Lower bounds from smaller clusters, for ⁹Be p̄ π⁻ π⁻

Four point charges move in continuous three-dimensional space, with H = Σ pᵢ²/2mᵢ + Σᵢ<ⱼ qᵢqⱼ/rᵢⱼ and ħ = 1. Particles 1 to 4 are ⁹Be, p̄, π⁻, π⁻, with charges +4, −1, −1, −1 and masses 79.43, 8.88, 1.321, 1.321 in muon masses, so that energies are in muonic hartree. Only Coulomb forces act, and nothing decays. E is the bottom of the spectrum, at zero total momentum, with identical particles symmetric in space. Labels such as 12 name groups of particles. Bound E by splitting H.

Bounds are rounded outwards (lower ones down, upper ones up). Gaps, and percentages of them, come from the printed numbers.

If H is split into pieces, E is at least the sum of their ground energies. An attraction −g/r with kinetic energy νk²/2, where the momentum k is conjugate to the separation, has the ground energy −g²/(2ν). An isolated pair has ν = 1/mᵢ + 1/mⱼ:
attracting pairs | g | ν | energy alone
12 | 4 | 1/79.43 + 1/8.88 | −63.90
13, 14 | 4 | 1/79.43 + 1/1.321 | −10.40

Drop the repulsions (23, 24, 34) and divide each particle's kinetic energy equally among its attractions. Rounded down, the pairs get ν₁₂ = 0.1168; ν₁₃ = ν₁₄ = 0.7611, so E ≥ −½[16/0.1168 + 2 × 16/0.7611] ≥ −89.52. Better, particle 1 gives all to 12. Then ν₁₂ = 0.1252; ν₁₃ = ν₁₄ = 0.7570, and E ≥ −½[16/0.1252 + 2 × 16/0.7570] ≥ −85.04. Letting each k mix in the other particles' momenta was found to gain under 2%.

A triple can also keep part of a repulsion. Each takes a positive part of the kinetic form, which fixes its three ν (rounded here, with their shares of the isolated values; the rest of each is spent in triples that lack that pair). Its energy is at least inf (hφ)/φ for its Hamiltonian h and any φ > 0 (Barta). Here log φ is a polynomial of 255 terms in compactified distances, and Bernstein expansions verify the infimum. With optimized shares:
123 (and likewise 124): potential −2/r₁₂ − 1.96/r₁₃ + 1/r₂₃, with ν₁₂ = 0.06260 (50%), ν₁₃ = 0.28580 (37%), ν₂₃ = 0.32889 (38%). Its pair 12 alone would have −31.95, and the triple is above −33.713.
134: potential −2.04/r₁₃ − 2.04/r₁₄ + 1/r₃₄, with ν₁₃ = 0.4834 (63%), ν₁₄ = 0.4834 (63%), ν₃₄ = 0.9043 (60%). Its pair 13 alone would have −4.305, and the triple is above −6.285.
So E ≥ −2 × 33.713 − 6.285 ≥ −73.72.

From above, 200 correlated Gaussians give E ≤ −73.51, in ball arithmetic. Relative to that energy:
pieces | E ≥ | gap | seconds
pairs, equal shares | −89.52 | 22% | –
pairs, tuned shares | −85.04 | 16% | –
triples | −73.72 | 0.29% | 42
Thus −73.72 ≤ E ≤ −73.51, from the row for triples. Triples close 98% of the gap that pairs leave.

The rest is uncertified. The triples' own trial energies add up to −73.54, so up to about 86% of their gap comes from bounding them, and the rest from the splitting. With the repulsions dropped, the best triples would give about −84.7. In the Gaussian state the repulsion is 6.96 (23, 24) and 2.08 (34), or 78% of the pairs' gap of 11.53. Each triple's mean in that state exceeds its bound. The last column is the loss, relative to |E|, of the best splitting without that triple and its copies.
triple | mean | excess, over all copies | loss without it
123 (×2) | −33.627 | 0.172 | 11%
134 | −6.258 | 0.027 | 3.0%

The relaxations' optimal ⟨1/r⟩, beside the Gaussian state's:
pairs | coupling | triples' optimum | Gaussians
12 | −4 | 32 | 31.9
13, 14 | −4 | 3.6 | 3.57
23, 24 | +1 | 3.5 | 3.48
34 | +1 | 2.1 | 2.08